Bosons with three-body repulsion on the dimerized chain at filling 1

Each site of the infinite dimerized chain (odd and even bonds alternate) holds any number of bosons, n = b†b. A site has 1 odd bond and 1 even bond.
H = −Σ_odd K_ij − 3 Σ_even K_ij + Σ u_i, with K_ij = b_i†b_j + h.c. and u = −(3/2)n(n − 1) + 4n(n − 1)(n − 2).
Bound e, the lowest energy per site at mean density ⟨n⟩ = 1.

Bounds and percentage ranges are rounded outwards (lower ends down, upper ends up). Gaps and other percentages come from the printed numbers.

Anderson's bound writes H as a sum of overlapping cluster Hamiltonians h, each at least its lowest level. A chemical potential handles the density: replacing u by v = u + 3.1n shifts e by 3.1. Each h conserves N = Σ n, so small N can be diagonalized (levels at or near the minimum are rounded down, to certified floors). For the tail of large N, h is bounded by a sum of one-site floors, since ±K_ij ≤ n_i + n_j.
An odd bond has h = −K₁₂ + ¼(v₁ + v₂). On |1, 1⟩, |2, 0⟩ (symmetrized) it is [1.55, −2; −2, 0.8]. For N = 0…4 the lowest levels are 0, −0.225, −0.8599, −0.858, −0.157. For whole n the floor is n³ − 3.375n² + 2.15n ≥ 5n − 11.925 on each end, so h ≥ 5N − 23.85, which is at least 1.15 from N = 5 on.
An even bond has 3 times the h of an odd bond.
So e ≥ −3.1 + 1/2 × (−0.8599) + 1/2 × (−2.5797) ≥ −4.820.

For the star of bonds around a site, let h be 0.43u + 1.96n at the centre, plus 0.24u + 0.57n − 0.5K for its odd neighbour, plus 0.33u + 1.48n − 1.5K for its even neighbour. For N = 0…6 the lowest levels are 0, 0.0004, −0.448, −0.4804, −0.466, 0.175, 1.844. For whole n the floor is 1.72n³ − 5.805n² + 4.045n ≥ 5n − 11.37 on the centre, 0.96n³ − 3.24n² + 2.35n ≥ 5n − 11.19 on one tip and 1.32n³ − 4.455n² + 3.115n ≥ 5n − 11.03 on one tip, so h ≥ 5N − 33.59, which is at least 1.41 from N = 7 on. The stars add up to H with u replaced by u + 4.01n, so e ≥ −4.01 − 0.4804 ≥ −4.491.

Trial states bound e from above. The best Gutzwiller product of one-site states that was found has probabilities P(0), P(1), … ≈ 0.304, 0.406, 0.276, 0.014, <0.001, … with |⟨b⟩| = 0.93. From its unrounded amplitudes, on-site energy −0.6079 and hopping −3.4957 give e ≤ −4.103. Products of clusters of 2 sites, holding all the even bonds, give −4.283. Matrix-product states of bond dimension 2, 4, 8 and 12 give −4.317, −4.346, −4.352 and −4.352.

In the table, a cluster's bonds first have equal weights within a class, each with its share of its ends. Then each u, n and bond gets its own weight. The chemical potential is optimized for every entry. Sectors up to the listed N are certified one by one, on symmetric states, which hold the lowest level by Perron–Frobenius. Reweighting the 7 consecutive sites stalled, so that entry repeats the equal weights' bound. Gaps from the reweighted bounds to −4.352 are relative to T = 3.65, the size of the hopping energy in the matrix-product state.
clusters | sites | N ≤ | states in the largest sector | e ≥ (equal) | e ≥ (reweighted) | gap | seconds
bonds | 2, 2 | 24 | 13 | −4.820 | −4.820 | 13% | 0.2
stars | 3 | 8 | 45 | −4.502 | −4.491 | 3.8% | 0.2
4 consecutive sites | 4, 4 | 10 | 146 | −4.484 | −4.458 | 2.9% | 0.8
5 consecutive sites | 5 | 13 | 2380 | −4.440 | −4.409 | 1.6% | 3
6 consecutive sites | 6, 6 | 15 | 7752 | −4.427 | −4.400 | 1.3% | 9
7 consecutive sites | 7 | 17 | 100947 | −4.412 | −4.412 | 1.6% | 410

Once averaged over the lattice's symmetries, a state has the same ⟨n⟩, ⟨u⟩ and ⟨K⟩ throughout each class, and reweighting exploits that. The optimum of the equally weighted 6 consecutive sites has these uncertified averages:
part | averages | its best share of the class's u or K
α: 2 sites of degree 1 | ⟨n⟩ = 0.98, ⟨u⟩ = −0.64 | 0.03
β: 2 sites of degree 2 | ⟨n⟩ = 1.02, ⟨u⟩ = −0.72 | 0.22
γ: 2 sites of degree 2 | ⟨n⟩ = 0.99, ⟨u⟩ = −0.68 | 0.31
2 odd bonds α–β | ⟨K⟩ = 1.83 | 0.19
2 even bonds β–γ | ⟨K⟩ = 1.90 | 0.56
1 odd bond γ–γ | ⟨K⟩ = 1.65 | 0.37
δ: 2 sites of degree 1 | ⟨n⟩ = 1.06, ⟨u⟩ = −0.86 | 0.05
ε: 2 sites of degree 2 | ⟨n⟩ = 0.98, ⟨u⟩ = −0.72 | 0.12
ζ: 2 sites of degree 2 | ⟨n⟩ = 0.96, ⟨u⟩ = −0.69 | 0.27
2 even bonds δ–ε | ⟨K⟩ = 1.96 | 0.15
2 odd bonds ε–ζ | ⟨K⟩ = 1.50 | 0.44
1 even bond ζ–ζ | ⟨K⟩ = 1.84 | 0.29
After reweighting, ⟨u⟩ = −0.71 on sites, ⟨K⟩ = 1.67 on odd bonds and ⟨K⟩ = 1.90 on even bonds. Leaving the weights of n, of u or of the bonds unoptimized gives −4.416, −4.411 or −4.423. With all weights free, also making equivalent sites agree on every P(n) up to n = 4 gives −4.398. Thus −4.398 ≤ e ≤ −4.352, and the Gutzwiller bound is too high by 6.8% to 8.1% of T.

With the hopping scaled by s, using reweighted 5 consecutive sites:
s | e ≥ | Gutzwiller e ≤ | its largest |⟨b⟩|
1/4 | −1.851 | −1.702 | 0.78
1/2 | −2.614 | −2.424 | 0.89
3/4 | −3.492 | −3.243 | 0.92
5/4 | −5.345 | −4.988 | 0.95
3/2 | −6.291 | −5.890 | 0.95
2 | −8.204 | −7.728 | 0.96
As e is concave in s, the true hopping energy at s = 1 is at least (−8.204 + 4.352)/1 = −3.852 and at most (−4.352 + 2.614)/0.5 = −3.476.